Concavity between exact solutions for a sextic potential in two dimensions

(a) A particle in two dimensions has H = −∇² + V with V = r⁶ − 2r⁴ − 8r² (ħ²/2m = 1). E₀ is its lowest energy. Enclose E₀ using nearby potentials whose lowest states are known in closed form.
(b) A particle in two dimensions has H = −∇² + V with V = r⁶ − 2r⁴ − 12r² (ħ²/2m = 1). E₀ is its lowest energy with angular momentum ℓ = 2. The rest is as in (a).
(c) A particle in two dimensions has H = −∇² + V with V = r⁶ − 2r⁴ − 14r² (ħ²/2m = 1). E₀ is its lowest energy with angular momentum ℓ = 3. The rest is as in (a).

Bounds, including those on roots, are rounded outwards (lower ones down, upper ones up). Gaps and percentages come from the rounded numbers as printed.

(a) The ground state has no node, so work among radial states. Here ∇²ψ = ψ″ + ψ′/r, with weight r.

Let λ be the coefficient of r² in V, here −8. The lowest level E(λ) is a minimum of linear functions, so it is concave. With φ = e^(r²/2 − r⁴/4),
  Hφ = [(λ + 3)r² − 2]φ
  H(r²φ) = [(λ + 7)r⁴ − 6r² − 4]φ
  H(r⁴φ) = [(λ + 11)r⁶ − 10r⁴ − 16r²]φ
  H(r⁶φ) = [(λ + 15)r⁸ − 14r⁶ − 36r⁴]φ
At λ = −4N − 3, H keeps polynomials of degree N in r², times φ. The N + 1 eigenfunctions so found have at most N nodes, so they are the lowest.

N = 0, λ = −3: E = −2.

N = 1, λ = −7: the matrix [[−2, −4], [−4, −6]] has the characteristic polynomial E² + 8E − 4, with lowest root −4 − 2√5, between −8.4722 and −8.4721.

N = 2, λ = −11: the matrix [[−2, −4, 0], [−8, −6, −16], [0, −4, −10]] has the characteristic polynomial E³ + 18E² − 4E − 328, with lowest root between −17.1139 and −17.1138.

N = 3, λ = −15: the matrix [[−2, −4, 0, 0], [−12, −6, −16, 0], [0, −8, −10, −36], [0, 0, −4, −14]] has the characteristic polynomial E⁴ + 32E³ + 24E² − 2944E − 3440, with lowest root between −27.3571 and −27.357.

The chord from N = 1 to 2 lies under the curve, so E₀ ≥ (3/4)(−8.4722) + (1/4)(−17.1139) ≥ −10.6327. The chord from N = 3 to 2, continued, lies over it: E₀ ≤ (7/4)(−17.1138) − (3/4)(−27.3571) ≤ −9.4313. The chord from N = 0 to 1, continued, lies over it: E₀ ≤ (5/4)(−8.4721) − (1/4)(−2) ≤ −10.0901.

A rough trial state does no better. Take ψ = φ = r⁵ e^(−3r²/2), so that ψ′/φ = 5/r − 3r. Averaging over the normalized φ², ⟨rⁿ⁺²⟩/⟨rⁿ⟩ = (n + 12)/6, so ⟨1/r²⟩ = 3/5, ⟨r²⟩ = 2, ⟨r⁴⟩ = 14/3 and ⟨r⁶⟩ = 112/9. Then
  kinetic = ⟨9r² − 30 + 25/r²⟩ = 18 − 30 + 15 = 3
  potential = ⟨r⁶ − 2r⁴ − 8r²⟩ = 112/9 − 28/3 − 16 = −116/9
and E₀ ≤ 3 − 116/9 = −89/9 < −9.8888.

So −10.6327 ≤ E₀ ≤ −10.0901, a gap of 8.4% of the zero-point energy (6.44). Numerically (uncertified) E₀ ≈ −10.45746. On the same scale the lower bound misses it by 2.7%, and the upper bounds −9.4313, −10.0901 and −9.8888 by 16%, 5.7% and 8.8%.

(b) Writing ψ = r²e^(2iθ)f(r) makes f a radial function in 6 dimensions, with ∇²f = f″ + 5f′/r and weight r⁵.

Let λ be the coefficient of r² in V, here −12. With φ = e^(r²/2 − r⁴/4),
  Hφ = [(λ + 7)r² − 6]φ
  H(r²φ) = [(λ + 11)r⁴ − 10r² − 12]φ
  H(r⁴φ) = [(λ + 15)r⁶ − 14r⁴ − 32r²]φ
  H(r⁶φ) = [(λ + 19)r⁸ − 18r⁶ − 60r⁴]φ
At λ = −4N − 7, H keeps polynomials of degree N in r², times φ.

N = 0, λ = −7: E = −6.

N = 1, λ = −11: the matrix [[−6, −12], [−4, −10]] has the characteristic polynomial E² + 16E + 12, with lowest root −8 − 2√13, between −15.2112 and −15.2111.

N = 2, λ = −15: the matrix [[−6, −12, 0], [−8, −10, −32], [0, −4, −14]] has the characteristic polynomial E³ + 30E² + 60E − 1272, with lowest root between −25.7521 and −25.752.

N = 3, λ = −19: the matrix [[−6, −12, 0, 0], [−12, −10, −32, 0], [0, −8, −14, −60], [0, 0, −4, −18]] has the characteristic polynomial E⁴ + 48E³ + 184E² − 8640E − 28656, with lowest root between −37.4876 and −37.4875.

The chord from N = 1 to 2 lies under the curve, so E₀ ≥ (3/4)(−15.2112) + (1/4)(−25.7521) ≥ −17.8465. The chord from N = 3 to 2, continued, lies over it: E₀ ≤ (7/4)(−25.752) − (3/4)(−37.4876) ≤ −16.9503. The chord from N = 0 to 1, continued, lies over it: E₀ ≤ (5/4)(−15.2111) − (1/4)(−6) ≤ −17.5138.

A rough trial state does no better. Take f = φ = r⁷ e^(−2r²), so that f′/φ = 7/r − 4r. Averaging over the normalized φ², ⟨rⁿ⁺²⟩/⟨rⁿ⟩ = (n + 20)/8, so ⟨1/r²⟩ = 4/9, ⟨r²⟩ = 5/2, ⟨r⁴⟩ = 55/8 and ⟨r⁶⟩ = 165/8. Then
  kinetic = ⟨16r² − 56 + 49/r²⟩ = 40 − 56 + 196/9 = 52/9
  potential = ⟨r⁶ − 2r⁴ − 12r²⟩ = 165/8 − 55/4 − 30 = −185/8
and E₀ ≤ 52/9 − 185/8 = −1249/72 < −17.3472.

So −17.8465 ≤ E₀ ≤ −17.5138, a gap of 3.5% of the height above the bottom of the well (9.60). Numerically (uncertified) E₀ ≈ −17.72706. On the same scale the lower bound misses it by 1.2%, and the upper bounds −16.9503, −17.5138 and −17.3472 by 8.1%, 2.2% and 4.0%.

(c) Writing ψ = r³e^(3iθ)f(r) makes f a radial function in 8 dimensions, with ∇²f = f″ + 7f′/r and weight r⁷.

Let λ be the coefficient of r² in V, here −14. With φ = e^(r²/2 − r⁴/4),
  Hφ = [(λ + 9)r² − 8]φ
  H(r²φ) = [(λ + 13)r⁴ − 12r² − 16]φ
  H(r⁴φ) = [(λ + 17)r⁶ − 16r⁴ − 40r²]φ
  H(r⁶φ) = [(λ + 21)r⁸ − 20r⁶ − 72r⁴]φ
At λ = −4N − 9, H keeps polynomials of degree N in r², times φ.

N = 0, λ = −9: E = −8.

N = 1, λ = −13: the matrix [[−8, −16], [−4, −12]] has the characteristic polynomial E² + 20E + 32, with lowest root −10 − 2√17, between −18.2463 and −18.2462.

N = 2, λ = −17: the matrix [[−8, −16, 0], [−8, −12, −40], [0, −4, −16]] has the characteristic polynomial E³ + 36E² + 128E − 1792, with lowest root between −29.6425 and −29.6424.

N = 3, λ = −21: the matrix [[−8, −16, 0, 0], [−12, −12, −40, 0], [0, −8, −16, −72], [0, 0, −4, −20]] has the characteristic polynomial E⁴ + 56E³ + 336E² − 11776E − 54272, with lowest root between −42.1042 and −42.1041.

The chord from N = 1 to 2 lies under the curve, so E₀ ≥ (3/4)(−18.2463) + (1/4)(−29.6425) ≥ −21.0954. The chord from N = 3 to 2, continued, lies over it: E₀ ≤ (7/4)(−29.6424) − (3/4)(−42.1042) ≤ −20.296. The chord from N = 0 to 1, continued, lies over it: E₀ ≤ (5/4)(−18.2462) − (1/4)(−8) ≤ −20.8077.

A rough trial state does no better. Take f = φ = r¹⁰ e^(−5r²/2), so that f′/φ = 10/r − 5r. Averaging over the normalized φ², ⟨rⁿ⁺²⟩/⟨rⁿ⟩ = (n + 28)/10, so ⟨1/r²⟩ = 5/13, ⟨r²⟩ = 14/5, ⟨r⁴⟩ = 42/5 and ⟨r⁶⟩ = 672/25. Then
  kinetic = ⟨25r² − 100 + 100/r²⟩ = 70 − 100 + 500/13 = 110/13
  potential = ⟨r⁶ − 2r⁴ − 14r²⟩ = 672/25 − 84/5 − 196/5 = −728/25
and E₀ ≤ 110/13 − 728/25 = −6714/325 < −20.6584.

So −21.0954 ≤ E₀ ≤ −20.8077, a gap of 2.4% of the height above the bottom of the well (12.0). Numerically (uncertified) E₀ ≈ −20.99072. On the same scale the lower bound misses it by 0.87%, and the upper bounds −20.2960, −20.8077 and −20.6584 by 5.8%, 1.5% and 2.8%.